A wire network of four cells at flux 1/3 per square

· 1 2 · ·
3 1 2 4 4

Equal digits mark the unit squares of one cell, and thin wires follow the cells' outlines. With f = 1/3 flux quanta per square, bound the lowest eigenvalue λ of (−i d/ds − a)², where a is the vector potential along a wire and junctions are Kirchhoff. In a superconductor, λ sets the Little–Parks shift of Tc.

Bounds are rounded outwards (lower ones down, upper ones up). Percentages come from the printed bounds.

From the picture's lower left corner, the junctions are at A(2, 2), B(1, 1), C(3, 1), D(1, 0), E(2, 0), F(3, 0). A ring of length P whose flux is δ from an integer costs at least (2πδ/P)². Share out each wire's kinetic energy among rings:

cells enclosed | wires | P | flux | level | share | share×level ≥
1 | AB AE BD DE | 6 | 2/3 | π²/81 | 1/2 | 0.0609
2 | AC AE CF EF | 6 | 2/3 | π²/81 | 1/2 | 0.0609
3 | BD BD′ | 4 | 1/3 | π²/36 | 1/2 | 0.1370
4 | CF CF′ | 6 | 2/3 | π²/81 | 1/2 | 0.0609
1, 2, 3, 4 | AB AC BD′ CF′ DE EF | 14 | 7/3 | π²/441 | 1/2 | 0.0111

No wire's shares may exceed 1 in all, and each wire collects share×level from every ring through it. The phase θ is for later.

wire | cells beside it | ℓ | θ = 2πf∫x dy | share used | cost per probability
AB | 1 | 2 | −2π/3 | 1 | 0.0609 + 0.0111 = 0.0720
AC | 2 | 2 | −2π | 1 | 0.0609 + 0.0111 = 0.0720
AE | 1, 2 | 2 | −8π/3 | 1 | 0.0609 + 0.0609 = 0.1218
BD | 1, 3 | 1 | −2π/3 | 1 | 0.0609 + 0.1370 = 0.1979
BD′ | 3 | 3 | 0 | 1 | 0.1370 + 0.0111 = 0.1481
CF | 2, 4 | 1 | −2π | 1 | 0.0609 + 0.0609 = 0.1218
CF′ | 4 | 5 | −10π/3 | 1 | 0.0609 + 0.0111 = 0.0720
DE | 1 | 1 | 0 | 1 | 0.0609 + 0.0111 = 0.0720
EF | 2 | 1 | 0 | 1 | 0.0609 + 0.0111 = 0.0720

The cheapest wire bounds the whole, so λ ≥ 0.0720, set by AB, AC, CF′, DE and EF. From above, London's trial state has constant modulus. If its phase winds (1, 1, 0, 1) times around the cells, its loop currents 2πj obey Kirchhoff's equations, with lengths as resistances and winding − flux as the source:

6j₁ − 2j₂ − j₃ = 1 − 2/3
−2j₁ + 6j₂ − j₄ = 1 − 2/3
−j₁ + 4j₃ = −1/3
−j₂ + 6j₄ = 1 − 2/3

Thus j ≈ (0.07569, 0.09262, −0.06441, 0.07099), and Σj×(right side) ≈ 0.10124. Times 4π², over the total length 18, this gives λ ≤ 0.2221. The windings (1, 0, 0, 1) give the next-lowest value, 0.2427.

Solving on each wire gives an exact count. The levels below k² number Σ⌊kℓ/π⌋ plus the negative pivots of the Hermitian matrix with diagonal Σ cot kℓ and off-diagonals −Σexp(iθ)/sin kℓ.

Here every kℓ is below π, so only the pivots count.

k | pivots, A to F | count
0.4366 | 2.51, 2.57, 1.42, 2.71, 1.52, 0.0018 | 0
0.4367 | 2.51, 2.57, 1.42, 2.71, 1.52, −0.0011 | 1

The count gives 0.190619 ≤ λ ≤ 0.190707. The rings reach 38% of that upper bound, and London's exceeds it by 16%.

The three methods at this and other fields:

flux f | rings' bound, best shares | λ | London's bound | windings
1/16 | 0.0198 | 0.0314 to 0.0315 | 0.0316 | (0, 0, 0, 0)
1/8 | 0.0693 | 0.122 to 0.123 | 0.127 | (0, 0, 0, 0)
3/16 | 0.0795 | 0.167 to 0.168 | 0.213 | (0, 1, 0, 0)
1/4 | 0.110 | 0.207 to 0.208 | 0.229 | (1, 0, 0, 1)
1/3 | 0.0721 | 0.190619 to 0.190707 | 0.223 | (1, 1, 0, 1)
3/8 | 0.0854 | 0.129 to 0.130 | 0.161 | (1, 1, 0, 1)
1/2 | 0.0262 | 0.0423 to 0.0424 | 0.144 | (1, 1, 0, 1)